Testing the textbook uncertainty estimate for a sextic potential on the line

(a) A particle on the line has H = −d²/dx² + V with V = 4x⁶ − 4x⁴ + x² (ħ²/2m = 1). E₀ is its lowest energy. The kinetic energy here is at least (1/4)/⟨x²⟩. Let C be the minimum over s > 0 of F = 1/(4s²) + V(s). Prove or refute the claim E₀ ≥ C.
(b) E₀ is its lowest energy among odd states. The kinetic energy here is at least (9/4)/⟨x²⟩. Let C be the minimum over s > 0 of F = 9/(4s²) + V(s). The rest is as in (a).

Bounds, including those on C, are rounded outwards (lower ones down, upper ones up). Gaps and percentages come from the rounded numbers as printed.

(a) The ground state has no node, so work among even states. By symmetry all formulas are written for x > 0.

Jensen's inequality would settle it if V were convex in x², but −4x⁴ is concave in it. Here F = 4s⁶ − 4s⁴ + s² + 1/(4s²), and
  s²(F − 7/16) = 4s⁸ − 4s⁶ + s⁴ − 7s²/16 + 1/4 = (s² − 5/8)²(4s⁴ + s² + 7/16) + (1/4)(s² − 9/16)² ≥ 0
while F(4/5) = 16384/15625 − 1024/625 + 16/25 + 25/64 < 0.441. So C is at most that, and at least 7/16 > 0.437.

For real W(x), integrating ‖ψ′ + Wψ‖² by parts gives H = A†A + U, with A = d/dx + W and U = V + W′ − W² (W(0) = 0 leaves no boundary term). As A†A ≥ 0, E₀ ≥ inf U, and a number lies under U if the difference can be written with no negative term. With W = bx³ + ax, U = (4 − b²)x⁶ − (2ab + 4)x⁴ + (−a² + 3b + 1)x² + a, and inf U is largest near a = 1.02 and b = 0.832. For W = x³ + x,
  W′ = 3x² + 1 and W² = x⁶ + 2x⁴ + x²
  U = 3x⁶ − 6x⁴ + 3x² + 1
  U − 1 = 3x⁶ − 6x⁴ + 3x² = 3x²(x² − 1)² ≥ 0
so E₀ ≥ 1. That exceeds C, so the claim is true here.

Upper bound. The mean energy of any trial state is at least E₀. The state ψ = e^(−ax²/2) has ⟨xⁿ⁺²⟩/⟨xⁿ⟩ = (n + 1)/(2a), and kinetic energy a/2. So ⟨H⟩ = a/2 + 15/(2a³) − 3/a² + 1/(2a), which has a minimum near a = 2.20, and a = 2 gives E₀ ≤ 1 + 15/16 − 3/4 + 1/4 = 23/16 < 1.438.

A more flexible state does better. Take ψ = (1 + 3x²/2)φ with φ = e^(−7x²/4), so that ψ′/φ = −21x³/4 − x/2. Averaging over the normalized φ², ⟨xⁿ⁺²⟩/⟨xⁿ⟩ = (n + 1)/7, so ⟨x²⟩ = 1/7, ⟨x⁴⟩ = 3/49, ⟨x⁶⟩ = 15/343, ⟨x⁸⟩ = 15/343 and ⟨x¹⁰⟩ = 135/2401. Then
  norm = ⟨9x⁴/4 + 3x² + 1⟩ = 27/196 + 3/7 + 1 = 307/196
  kinetic = ⟨441x⁶/16 + 21x⁴/4 + x²/4⟩ = 135/112 + 9/28 + 1/28 = 25/16
  potential = ⟨9x¹⁰ + 3x⁸ − 23x⁶/4 − x⁴ + x²⟩ = 1215/2401 + 45/343 − 345/1372 − 3/49 + 1/7 = 4489/9604
and E₀ ≤ (25/16 + 4489/9604)/(307/196) = 77981/60172 < 1.296.

So 1.000 ≤ E₀ ≤ 1.296, a gap of 23% of the zero-point energy. Numerically (uncertified) E₀ ≈ 1.2637. On the same scale the lower bound misses it by 21%, and the upper bounds 1.438 and 1.296 by 14% and 2.6%. C ≈ 0.4389 lies below the numerical E₀ by 65% of that scale.

(b) Writing ψ = xf(|x|) makes f a radial function in 3 dimensions, with ∇²f = f″ + 2f′/x and weight x². Below, x stands for |x|.

Jensen's inequality would settle it if V were convex in x², but −4x⁴ is concave in it. Here F = 4s⁶ − 4s⁴ + s² + 9/(4s²), and
  s²(F − 61/20) = 4s⁸ − 4s⁶ + s⁴ − 61s²/20 + 9/4 = 4(s⁴ − s²/2 − 3/10)² + (12/5)(s² − 85/96)² + 163/19200 ≥ 0
while F(9/10) = 531441/250000 − 6561/2500 + 81/100 + 25/9 < 3.09. So C is at most that, and at least 61/20 = 3.05.

For real W(x), integrating ‖f′ + Wf‖² by parts gives H = A†A + U, with A = d/dx + W and U = V + div W − W², where div W = W′ + 2W/x (it is enough to treat f that vanish near x = 0). With W = bx³ + a, U = (4 − b²)x⁶ − 4x⁴ − 2abx³ + (5b + 1)x² − a² + 2a/x, and inf U is largest near a = 0.886 and b = 1.66. For W = 3x³/2 + 1,
  div W = 15x²/2 + 2/x and W² = 9x⁶/4 + 3x³ + 1
  U = 7x⁶/4 − 4x⁴ − 3x³ + 17x²/2 − 1 + 2/x
  x(U − 33/8) = 7x⁷/4 − 4x⁵ − 3x⁴ + 17x³/2 − 41x/8 + 2 = (x − 1)²[(x − 2/3)²(7x³/4 + 35x²/6 + 65x/8 + 431/108) + 379x/648 + 55/243] + x⁵/8 ≥ 0
so E₀ ≥ 33/8 > 4.12. That exceeds C, so the claim is true here.

Upper bound. The state f = e^(−ax²/2) has ⟨xⁿ⁺²⟩/⟨xⁿ⟩ = (n + 3)/(2a), and kinetic energy 3a/2. So ⟨H⟩ = 3a/2 + 105/(2a³) − 15/a² + 3/(2a), which has a minimum near a = 2.75, and a = 3 gives E₀ ≤ 9/2 + 35/18 − 5/3 + 1/2 = 95/18 < 5.28.

A more flexible state does better. Take f = (1 + 2x²)φ with φ = e^(−2x²), so that f′/φ = −8x³. Averaging over the normalized φ², ⟨xⁿ⁺²⟩/⟨xⁿ⟩ = (n + 3)/8, so ⟨x²⟩ = 3/8, ⟨x⁴⟩ = 15/64, ⟨x⁶⟩ = 105/512 and ⟨x¹⁰⟩ = 10395/32768. Then
  norm = ⟨4x⁴ + 4x² + 1⟩ = 15/16 + 3/2 + 1 = 55/16
  kinetic = ⟨64x⁶⟩ = 105/8
  potential = ⟨16x¹⁰ − 8x⁶ + x²⟩ = 10395/2048 − 105/64 + 3/8 = 7803/2048
and E₀ ≤ (105/8 + 7803/2048)/(55/16) = 3153/640 < 4.93.

So 4.12 ≤ E₀ ≤ 4.93, a gap of 17% of the height above the bottom of the well. Numerically (uncertified) E₀ ≈ 4.839. On the same scale the lower bound misses it by 15%, and the upper bounds 5.28 and 4.93 by 9.1% and 1.9%. C ≈ 3.062 lies below the numerical E₀ by 37% of that scale.